Rabi model: lowest level of a sector

A doublet (σz = ±1, σ₊ = σ₋† = |↑⟩⟨↓|) couples to an untruncated oscillator a. In units of a's quantum,
H = a†a + 0.1σz + 0.8(a + a†)(σ₊ + σ₋).
Enclose the lowest energy E among the states that H connects to |0,↓⟩ (no quanta).

Bounds, which may include a small safety margin, are rounded outwards (lower ones down, upper ones up). Gaps, misses and percentage errors come from the printed numbers.

aσ₊ annihilates |0,↓⟩, and a†σ₊ and a†σ₋ alternately generate |0,↓⟩, |1,↑⟩, |2,↓⟩, |3,↑⟩, |4,↓⟩, …. In this chain d(n) = ⟨n|H|n⟩ and β(n) = ⟨n−1|H|n⟩², counting sites from 0.
|2j,↓⟩: d(2j) = 2j − 0.1, β(2j) = 0.64(2j).
|2j+1,↑⟩: d(2j+1) = (2j+1) + 0.1 = 2j + 1.1, β(2j+1) = 0.64(2j+1).
Thus d = −0.1, 1.1, 1.9, 3.1, 3.9, 5.1, 5.9, 7.1, … and β = 0, 0.64, 1.28, 1.92, 2.56, 3.2, 3.84, 4.48, ….

For any weight q > 0, a link can lower the energy by at most qψ(n)² + (β/q)ψ(n−1)², by a completed square. So H ≥ diag R, with R(n) = d(n) − q(n) − β(n+1)/q(n+1) and q(0) = 0. The weights q(2j) = 2j and q(2j+1) = 2j+1 give
R(2j) = 2j − 0.1 − 2j − 0.64 = −0.74,
R(2j+1) = 2j + 1.1 − (2j+1) − 0.64 = −0.54.
So R = −0.74, −0.54, −0.74, −0.54, −0.74, … and E ≥ R(0) = −0.74.

Now keep sites 0 to 5 exact. For the tail, q(2j) = 0.8(2j) and q(2j+1) = 0.8(2j+1) give
R(2j) = 2j − 0.1 − 0.8(2j) − 0.8 = 0.4j − 0.9,
R(2j+1) = 2j + 1.1 − 0.8(2j+1) − 0.8 = 0.4j − 0.5.
Beyond site 5, R(n) ≥ R(6) = 0.3 ≥ x = −0.674, so there the pivots of H − x, eliminated inwards by p(n) = d(n) − x − β(n+1)/p(n+1), are at least q(n). From q(6) = 4.8, rounding down:
p(5): 5.774 − 3.84/4.8 → 4.974
p(4): 4.574 − 3.2/4.974 → 3.93
p(3): 3.774 − 2.56/3.93 → 3.122
p(2): 2.574 − 1.92/3.122 → 1.959
p(1): 1.774 − 1.28/1.959 → 1.12
p(0): 0.574 − 0.64/1.12 → 0.002
All are positive, so E ≥ −0.674. The state ψ = (50, −36, 21, −9, 4, −1) has Σψ² = 4335 and Σdψ² = −250 + 1425.6 + 837.9 + 251.1 + 62.4 + 5.1 = 2332.1, and the links subtract 2(1800√0.64 + 756√1.28 + 189√1.92 + 36√2.56 + 4√3.2) ≥ 5243.9, so ⟨H⟩ ≤ (2332.1 − 5243.9)/4335 ≤ −0.671.

The coupling lowers the level by S = d(0) − E ≈ 0.572. Each row is a separate certificate, whose pivots keep more digits than the worked ones.
last site kept | lower (pivots) | upper (chain cut there) | gap/S | time
1 | −0.73 | −0.49 | 0.42 | 3 ms
2 | −0.694 | −0.625 | 0.12 | 3 ms
4 | −0.6729 | −0.6705 | 0.0042 | 3 ms
5 | −0.67232 | −0.67203 | 5.1e-4 | 3 ms
7 | −0.6722501 | −0.6722472 | 5.1e-6 | 5 ms
9 | −0.672249447 | −0.672249430 | 3.0e-8 | 3 ms

The bound −0.74 misses by 12% of S, of which 93.6% is ⟨R⟩ − R(0) and 6.4% the dropped squares. Uncertified, ⟨a†a⟩ ≈ 0.569 and ⟨σz⟩ ≈ −0.366.

Second-order perturbation theory about site 0 gives −0.1 − 0.64/1.2 ≈ −0.6333, which is too high by 6.8% of S. Fourth order adds (0.64/1.2²)(0.64/1.2 − 1.28/2) ≈ −0.0474, and the sum, −0.6807, is too low by 1.5% of S. Without the odd links (rotating-wave approximation) the lowest level is the unpaired |0,↓⟩, at −0.1, which is too high by 100% of S.

With the couplings scaled by λ, new round weights, and the miss and S taken from each row's upper bound:
λ | bound from the least R | E | its miss/S
0.25 | −0.14000 | [−0.13352, −0.13351] | 19%
0.5 | −0.2600 | [−0.2362, −0.2361] | 18%
1.5 | −1.5400 | [−1.4479, −1.4478] | 6.8%
2 | −2.6600 | [−2.5617, −2.5616] | 4.0%
3 | −5.8600 | [−5.7605, −5.7604] | 1.8%